Testing second-order perturbation theory for a Coulomb-plus-linear potential in four dimensions

(a) A particle in four dimensions has H = −∇² + V with V = r/5 − 5/r (ħ²/2m = 1). E₀ is its lowest energy with angular momentum ℓ = 1. Let C be the energy through second order in P = r/5. First order is too high and the second-order term is negative, which suggests E₀ ≥ C. Prove or refute this.
(b) As in (a), with V = 2r/5 − 5/r and P = 2r/5.
(c) As in (a), with V = 2r/3 − 5/r and P = 2r/3.

Bounds are rounded outwards (lower ones down, upper ones up), and in the proof C is rounded towards E₀. Gaps and percentages come from the rounded numbers as printed.

(a) Writing ψ = rYf(r), with Y a spherical harmonic, makes f a radial function in 6 dimensions, with ∇²f = f″ + 5f′/r and weight r⁵.

Without P the state is φ = e^(−r), at energy −1. Averaging over the normalized φ², ⟨rⁿ⁺¹⟩/⟨rⁿ⟩ = (n + 6)/2, so ⟨r⟩ = 3, ⟨r²⟩ = 21/2 and ⟨r³⟩ = 42. Then the first order is ⟨r/5⟩ = 3/5. The correction gφ solves −∇²g + 2g′ = 3/5 − r/5, and matching powers gives g = −r²/20. The second order is
  ⟨g(P − 3/5)⟩ = ⟨−r³/100 + 3r²/100⟩ = −21/50 + 63/200 = −21/200
so C = −1 + 3/5 − 21/200 = −101/200 = −0.505.

Let E₁ be the next level in this sector. The Coulomb potential V₀ = −15/(2r) has levels eₙ = −225/(4(2n + 5)²). Since
  r(V − V₀ − 7/5) = r²/5 − 7r/5 + 5/2 = (1/5)(r − 7/2)² + 1/20 ≥ 0
min–max gives E₁ ≥ −225/196 + 7/5 = 247/980 > 1/4. If E₁ ≥ ρ, then (H − E₀)(H − ρ) ≥ 0, so a state of mean energy η < ρ and variance σ² gives Temple's bounds η − σ²/(ρ − η) ≤ E₀ ≤ η.

For f = φ = e^(−6r/5), (H + 36/25)f = (r/5 + 1/r)φ. Averaging over the normalized φ², ⟨rⁿ⁺¹⟩/⟨rⁿ⟩ = 5(n + 6)/12, so ⟨1/r²⟩ = 36/125, ⟨1/r⟩ = 12/25, ⟨r⟩ = 5/2 and ⟨r²⟩ = 175/24. Then
  (f, (H + 36/25)f) = ⟨r/5 + 1/r⟩ = 1/2 + 12/25 = 49/50
  ‖(H + 36/25)f‖² = ⟨r²/25 + 2/5 + 1/r²⟩ = 7/24 + 2/5 + 36/125 = 2939/3000
so η = −36/25 + 49/50 = −23/50 and σ² = 2939/3000 − (49/50)² = 289/15000. Thus E₀ ≥ −23/50 − (289/15000)/(1/4 + 23/50) = −2594/5325 > −0.4872. That exceeds C, so the claim is true here.

So −0.4872 ≤ E₀ ≤ −0.4600, a gap of 1.9% of the kinetic energy (1.44). Numerically (uncertified) E₀ ≈ −0.46589. On the same scale the lower bound misses it by 1.5%, and the upper by 0.41%. C = −0.505 lies below the numerical E₀ by 2.7% of that scale.

(b) Without P the state is φ = e^(−r), at energy −1. Averaging over the normalized φ², ⟨rⁿ⁺¹⟩/⟨rⁿ⟩ = (n + 6)/2, so ⟨r⟩ = 3, ⟨r²⟩ = 21/2 and ⟨r³⟩ = 42. Then the first order is ⟨2r/5⟩ = 6/5. The correction gφ solves −∇²g + 2g′ = 6/5 − 2r/5, and matching powers gives g = −r²/10. The second order is
  ⟨g(P − 6/5)⟩ = ⟨−r³/25 + 3r²/25⟩ = −42/25 + 63/50 = −21/50
so C = −1 + 6/5 − 21/50 = −11/50 = −0.22.

For real W(r), integrating ‖f′ + Wf‖² by parts gives H = A†A + U, with A = d/dr + W and U = V + div W − W², where div W = W′ + 5W/r (it is enough to treat f that vanish near r = 0). As A†A ≥ 0, E₀ ≥ inf U, and a number lies under U if the difference can be written with no negative term. With W = a, U = 2r/5 − a² + (5a − 5)/r, and inf U is largest near a = 1.30. For W = 4/3,
  div W = 20/(3r) and W² = 16/9
  U = 2r/5 − 16/9 + 5/(3r)
  r(U + 1/6) = 2r²/5 − 29r/18 + 5/3 = (2/5)(r − 145/72)² + 115/2592 ≥ 0
so E₀ ≥ −1/6 > −0.167. That exceeds C, so the claim is true here.

Upper bound. The mean energy of any trial state is at least E₀. Take f = φ = r^(1/3) e^(−3r/2), so that f′/φ = 1/(3r) − 3/2. Averaging over the normalized φ², ⟨rⁿ⁺¹⟩/⟨rⁿ⟩ = (3n + 20)/9, so ⟨1/r²⟩ = 81/238, ⟨1/r⟩ = 9/17 and ⟨r⟩ = 20/9. Then
  kinetic = ⟨9/4 − 1/r + 1/(9r²)⟩ = 9/4 − 9/17 + 9/238 = 837/476
  potential = ⟨2r/5 − 5/r⟩ = 8/9 − 45/17 = −269/153
and E₀ ≤ 837/476 − 269/153 = 1/4284 < 0.0003.

So −0.167 ≤ E₀ ≤ 0.0003, a gap of 9.5% of the kinetic energy (1.76). Numerically (uncertified) E₀ ≈ −0.0034. On the same scale the lower bound misses it by 9.3%, and the upper by 0.21%. C = −0.22 lies below the numerical E₀ by 12% of that scale.

(c) Without P the state is φ = e^(−r), at energy −1. Averaging over the normalized φ², ⟨rⁿ⁺¹⟩/⟨rⁿ⟩ = (n + 6)/2, so ⟨r⟩ = 3, ⟨r²⟩ = 21/2 and ⟨r³⟩ = 42. Then the first order is ⟨2r/3⟩ = 2. The correction gφ solves −∇²g + 2g′ = 2 − 2r/3, and matching powers gives g = −r²/6. The second order is
  ⟨g(P − 2)⟩ = ⟨−r³/9 + r²/3⟩ = −14/3 + 7/2 = −7/6
so C = −1 + 2 − 7/6 = −1/6 < −0.1666.

With W = a, U = 2r/3 − a² + (5a − 5)/r, and inf U is largest near a = 1.42. For W = 3/2,
  div W = 15/(2r) and W² = 9/4
  U = 2r/3 − 9/4 + 5/(2r)
  r(U − 1/4) = 2r²/3 − 5r/2 + 5/2 = (5/8)(r − 2)² + r²/24 ≥ 0
so E₀ ≥ 1/4 = 0.25. That exceeds C, so the claim is true here.

Upper bound. Take f = φ = r^(1/3) e^(−5r/3), so that f′/φ = 1/(3r) − 5/3. Averaging over the normalized φ², ⟨rⁿ⁺¹⟩/⟨rⁿ⟩ = (3n + 20)/10, so ⟨1/r²⟩ = 50/119, ⟨1/r⟩ = 10/17 and ⟨r⟩ = 2. Then
  kinetic = ⟨25/9 − 10/(9r) + 1/(9r²)⟩ = 25/9 − 100/153 + 50/1071 = 775/357
  potential = ⟨2r/3 − 5/r⟩ = 4/3 − 50/17 = −82/51
and E₀ ≤ 775/357 − 82/51 = 67/119 < 0.5631.

So 0.2500 ≤ E₀ ≤ 0.5631, a gap of 15% of the kinetic energy (2.11). Numerically (uncertified) E₀ ≈ 0.55487. On the same scale the lower bound misses it by 14%, and the upper by 0.39%. C ≈ −0.16667 lies below the numerical E₀ by 34% of that scale.